Which solvable potential comes closest to a power-law potential?

In the continuum in three dimensions, H = −∇² + V(r) (ħ = 1, mass ½), with V(r) = r^(5/3). With n radial nodes, bound the levels (n = 0, ℓ = 0), (n = 0, ℓ = 1), (n = 1, ℓ = 0) and (n = 2, ℓ = 0) by pointwise comparison with solvable potentials. Errors, in brackets, are relative to the kinetic energy.

Bounds are rounded outwards (lower ones down, upper ones up). Errors and the gap come from the printed numbers.

Let U be V plus the centrifugal term. If U − W ≥ c everywhere, min–max puts each level above c plus W's level, and U − W ≤ c puts it below. Each c is proved in interval arithmetic, for rounded parameters. Only some of the forms tried are listed. On each side the last is the best, leaving aside any that barely improves on a simpler one. Errors are measured from the middle of the node count's interval.

For n = 0, ℓ = 0, U = r^(5/3), and a validated node count gives 2.8123 < E < 2.8124, with a kinetic energy near 1.28.
- The Coulomb form, W = s(s − 1)/r² − b/r, has the level −b²/(2n + 2s)². With s = 1 and b = 1.92: W = −1.92/r and U − W ≥ 2.913, tightest at r ≈ 1.1. Adding −(1.92/2)² ≈ −0.922 gives E ≥ 1.99 (64%).
- The Pöschl–Teller form, W = α²s(s − 1)/sinh²(αr) − α²b(b + 1) sech²(αr), has the level −α²(b − s − 2n)² if b > s + 2n. With α = 0.25, s = 0.99 and b = 14.6: W = −0.00061875/sinh²(0.25r) − 14.235 sech²(0.25r) and U − W ≥ 14.3674, tightest at r ≈ 0.48 and 1.8. Adding −(0.25·13.61)² ≈ −11.5770 gives E ≥ 2.790 (1.7%).
- From below, the search found no gain from moving s away from 1 in the Coulomb form.
- The oscillator form, W = s(s − 1)/r² + b²r², has the level b(4n + 2s + 1). With s = 1 and b = 0.871: W = 0.758641r² and U − W ≤ 0.2666, tightest at r ≈ 1.3. Adding 0.871·3 ≈ 2.6130 gives E ≤ 2.880 (5.3%).
- From above, the search found no gain from moving s away from 1 in the oscillator form.
The gap is 7.0%. This is how far the two best curves lie from U:
r | 0.32 | 0.68 | 1.2 | 1.8 | 2.4
probability inside r | 2% | 15% | 52% | 86% | 98%
Pöschl–Teller, below | 0.023 | 0.011 | 0.021 | 0.0002 | 0.066
oscillator, above | 0.195 | 0.092 | 0.004 | 0.061 | 0.334

For n = 0, ℓ = 1, U = r^(5/3) + 2/r², and a validated node count gives 4.5145 < E < 4.5146, with a kinetic energy near 2.05.
- Coulomb, with s = 2 and b = 5.18: W = 2/r² − 5.18/r and U − W ≥ 5.417, tightest at r ≈ 1.5. Adding −(5.18/4)² ≈ −1.67703 gives E ≥ 3.73 (38%).
- Pöschl–Teller, with α = 0.18, s = 1.97 and b = 26.8: W = 0.06191316/sinh²(0.18r) − 24.139296 sech²(0.18r) and U − W ≥ 24.4767, tightest at r ≈ 2.3. Adding −(0.18·24.83)² ≈ −19.9755 gives E ≥ 4.501 (0.66%).
- Oscillator, with s = 2 and b = 0.832: W = 2/r² + 0.692224r² and U − W ≤ 0.4215, tightest at r ≈ 1.7. Adding 0.832·5 ≈ 4.1600 gives E ≤ 4.582 (3.3%).

For n = 1, ℓ = 0, U = r^(5/3), and a validated node count gives 6.0676 < E < 6.0677, with a kinetic energy near 2.76.
- Pöschl–Teller, with α = 0.18, s = 0.99 and b = 27.3: W = −0.00032076/sinh²(0.18r) − 25.031916 sech²(0.18r) and U − W ≥ 25.176, tightest at r ≈ 2.7. Adding −(0.18·24.31)² ≈ −19.1476 gives E ≥ 6.028 (1.4%).
- Oscillator, with s = 1 and b = 0.808: W = 0.652864r² and U − W ≤ 0.565, tightest at r ≈ 2.1. Adding 0.808·7 ≈ 5.656 gives E ≤ 6.23 (5.9%).

For n = 2, ℓ = 0, U = r^(5/3), and a validated node count gives 9.1501 < E < 9.1502, with a kinetic energy near 4.16.
- Pöschl–Teller, with α = 0.15, s = 0.98 and b = 38.3: W = −0.000441/sinh²(0.15r) − 33.866775 sech²(0.15r) and U − W ≥ 34.0701, tightest at r ≈ 0.51 and 3.2. Adding −(0.15·33.32)² ≈ −24.9800 gives E ≥ 9.090 (1.4%).
- Oscillator, with s = 1 and b = 0.776: W = 0.602176r² and U − W ≤ 0.846, tightest at r ≈ 2.6. Adding 0.776·11 ≈ 8.536 gives E ≤ 9.39 (5.8%).

By these comparisons, the step from (n = 0, ℓ = 1) up to (n = 1, ℓ = 0) is between 1.44 and 1.73, which proves their order.